Magnetization steps of spins 1/2 on a ring of 5 with a dangling site on each vertex

All 10 sites have spin s = 1/2. H = Σ J Sᵢ·Sⱼ over 10 bonds:
J = 2 on 1–2, 1–5, 2–3, 3–4, 4–5
J = 1 on 1–6, 2–7, 3–8, 4–9, 5–10
Bound the lowest energy E(S) of each total spin. With M the total Sᶻ, which M are provably the ground state's in H − hM?

Bounds on E(S) are rounded outwards (lower ones down, upper ones up), and the largest ε is rounded up. Gaps, steps and percentages come from the printed numbers.

The polarized state has E(5) = 5×0.5 + 5×0.25 = 3.75. A magnon Σ uᵢS⁻ᵢ lowers this by ε if εuᵢ = Σⱼ J sⱼ(uᵢ − uⱼ). Here Σⱼ J sⱼ is 2.5 on {1…5} and 0.5 on {6…10}, which leads to ε(ε − 1)(ε⁴ − 7ε³ + (27/2)ε² − (15/2)ε + 5/4)² = 0. The largest ε is the top root of ε⁴ − 7ε³ + (27/2)ε² − (15/2)ε + 5/4, just under 4.1859 (2-fold). Magnons are bosons whose hard cores and SᶻSᶻ repulsion (J > 0) only raise the energy, so E(5 − k) ≥ 3.75 − 4.1859k, and ε is the saturation field.

For S = 3, split H − M into solvable pieces, whose minima add up to a lower bound. S(A) sums the spins on the sites A, and a ⊗ b → c gives the sizes of two spins and of their sum. M′ is a piece's own M:
  S₁·S₆ − M′ is least at 1/2 ⊗ 1/2 → 0: −0.75 − 1×0 = −0.75; likewise S₂·S₇, S₃·S₈, S₄·S₉ and S₅·S₁₀
  S₁·S(2,5) is least at 1/2 ⊗ 1 → 1/2: −1; likewise S₂·S(1,3), S₃·S(2,4), S₄·S(3,5) and S₅·S(1,4)
Bonds in several pieces get their full J: 2×1 = 2 on 1–2 (and bonds equivalent by symmetry). The pieces' fields total 1 on every site. The sum is −5×0.75 − 5×1 = −8.75, so at M = S, E(S) ≥ −8.75 + S.

A moment bound minimizes ⟨H⟩ requiring only ⟨O†O⟩ ≥ 0 for spin polynomials O of a given degree (at degree 3, scalars and vectors on connected sites), and that S² acts as S(S+1) in the moments used. From degree 2 it also uses two facts about a sector's lowest state: ⟨[H, Sᵢ·Sⱼ×Sₖ]⟩ = 0, and ⟨[O, [H, O]]⟩ ≥ 0 for O = Σ c Sᵢ·Sⱼ. At S = 3 the sizes are 7 (<0.1 s), 81 (<0.1 s) and 126 (0.1 s) moments. Certified bounds on E(S), with the pieces retuned for each S:
S | multiplets | magnons ≥ | pieces ≥ | degree 1 ≥ | degree 2 ≥ | degree 3 ≥ | trial ≤
4 | 9 | −0.436 | −1.250 | −7.008 | −0.470 | −0.436 | −0.435
3 | 35 | −4.622 | −5.750 | −8.371 | −3.732 | −3.675 | −3.656
2 | 75 | −8.808 | −6.250 | −9.164 | −4.995 | −4.861 | −4.744
1 | 90 | −12.994 | −6.250 | −9.613 | −5.469 | −5.385 | −5.280
0 | 42 | −17.180 | −6.250 | −9.818 | −5.663 | −5.641 | −5.638

Relative to the spectrum's width, about 3.75 + 5.638 = 9.388, the worst gaps to the trial energies are 123% for magnons (at S = 0), 22% for pieces (at S = 3), 70% for degree 1 (at S = 4), 2.7% for degree 2 (at S = 2) and 1.2% for degree 3 (at S = 2).

M = S is lowest wherever its trial energy − hS is below the lower bound − hS′ of every other spin S′. That proves these steps below saturation:
  M = 0 between h = 0 and −5.385 + 5.638 = 0.253
  M = 1 between h = −5.28 + 5.641 = 0.361 and −4.861 + 5.28 = 0.419
  M = 2 between h = −4.744 + 5.385 = 0.641 and −3.675 + 4.744 = 1.069
  M = 3 between h = −3.656 + 4.861 = 1.205 and −0.436 + 3.656 = 3.22
  M = 4 between h = −0.435 + 3.675 = 3.24 and 3.75 + 0.435 = 4.185
The widest of these, at 3/5 of the full M, spans 48% of the saturation field.